Bound states of a tree with seven attractive vertices and four leads

The wires are AB, AC, AD, CF, DE, FG, FH, GI, HJ of length 1. Half-infinite leads start at B, E and G (two of them). A continuous ψ has the energy ∫ψ′² + Σαψ(vertex)², with α = −2 at A, B, C, D, E, F and H; α = 0 at G, I and J. Count the levels λ = −κ² below the continuum, and bound them.

Bounds on λ and κ are rounded outwards (lower ones down, upper ones up), and for the supersolution κ coth κℓ is rounded down and κ/sinh κℓ up. Percentages and factors come from the printed bounds, and are rounded up.

For given vertex values, named after the vertices, the least energy is approached with ψ linear on the wires and nearly constant on the leads:

A² − B² − E² + F² + 2G² + I² + J² − 2AB − 2AC − 2AD − 2CF − 2DE − 2FG − 2FH − 2GI − 2HJ
= −(B + A)² − (E + D)² + (D − A)² + (A − C)² − (C + F)² + (I − G)² + (G − F)² + (F − H)² − (H + J)² + 2J².

With four negative squares, there are exactly four negative levels.

Cutting every wire at its midpoint lowers all levels, and forcing ψ = 0 at a vertex's neighbours raises the lowest. Either way, each attractive vertex is left at the centre of a star, whose κ solves one equation.

vertex | cut star | pinned star
A, F | κ[3 tanh(κ/2)] = 2, κ ≤ 1.223 | unbound: Σ1/ℓ = 3 ≥ 2
B, E | κ[1 + tanh(κ/2)] = 2, κ ≤ 1.279 | κ[1 + coth(κ)] = 2, κ ≥ 0.796
C, D, H | κ[2 tanh(κ/2)] = 2, κ ≤ 1.544 | unbound: Σ1/ℓ = 2 ≥ 2

So −2.39 ≤ λ₁ ≤ −0.633.

For given vertex values, the least energy plus κ²∫ψ² is a quadratic form. Its matrix Q has the diagonal α + κ×(leads) + Σκ coth κℓ and the off-diagonals −κ/sinh κℓ. At κ = 1.35, (κ coth κℓ, κ/sinh κℓ) is (1.544, 0.751) for ℓ = 1. Rounded down and applied to (72, 61, 72, 119, 100, 32, 5, 34, 3, 17), Q gives

A: 2.632×72 − 0.751×(61 + 72 + 119) = 0.252
B: 0.894×61 − 0.751×72 = 0.462
C: 1.088×72 − 0.751×(72 + 32) = 0.232
D: 1.088×119 − 0.751×(72 + 100) = 0.3
E: 0.894×100 − 0.751×119 = 0.031
F: 2.632×32 − 0.751×(72 + 5 + 34) = 0.863
G: 5.788×5 − 0.751×(32 + 3) = 2.655
H: 1.088×34 − 0.751×(32 + 17) = 0.193
I: 1.544×3 − 0.751×5 = 0.877
J: 1.544×17 − 0.751×34 = 0.714

Such a positive vector with no negative row (a supersolution) makes Q positive semidefinite, so λ₁ ≥ −1.8225. In general Q has one negative pivot for each level below −κ². Take the pivots from A to J.

At κ = 1.348 they are 2.63, 0.677, 0.804, 0.704, 0.090, 0.951, 5.19, 0.426, 1.42, 0.202, and at 1.347 the negative one is J's −0.11, so −1.8172 ≤ λ₁ ≤ −1.8144.
At κ = 1.204 they are 2.33, 0.375, 0.418, −0.103, 6.79, 1.55, 4.88, 0.443, 1.30, 0.0085, and at 1.203 the negative ones are D's −0.12 and J's −0.0063, so −1.4497 ≤ λ₂ ≤ −1.4472.
At κ = 1.043 they are 2.02, 0.032, −3.44, 1.49, −0.091, 5.05, 4.62, 0.534, 1.19, 0.018, and at 1.042 the negative ones are C's −3.7, E's −0.098 and J's −0.0064, so −1.0879 ≤ λ₃ ≤ −1.0857.
At κ = 0.724 they are 1.51, −0.666, 0.248, 0.215, −4.02, −1.90, 4.23, 0.734, 0.957, 0.0064, and at 0.723 the negative ones are B's −0.67, E's −4.1, F's −1.9 and J's −0.0045, so −0.5242 ≤ λ₄ ≤ −0.5227.

Against those upper bounds, κ² of the deepest cut stars overstates the binding energies by at most 32%, 65%, a factor of 2.2 and a factor of 3.2, and the supersolution, with κ set just above the numerical ground state's, overstates the first by at most 0.45%.

With R the inverse of the zero-energy form's matrix, changing one α by −1/Rᵥᵥ makes that form singular, and a level passes through zero.

vertex | α | Rᵥᵥ | the count becomes
A | −2 | 1/2 | 5 for α < −4
B | −2 | −1/2 | 3 for α ≥ 0
C | −2 | −1/2 | 3 for α ≥ 0
D | −2 | 3/2 | 5 for α < −8/3
E | −2 | 1/2 | 5 for α < −4
F | −2 | 1/2 | 5 for α < −4
G | 0 | 3/2 | 5 for α < −2/3
H | −2 | −1/2 | 3 for α ≥ 0
I | 0 | 5/2 | 5 for α < −2/5
J | 0 | 1/2 | 5 for α < −2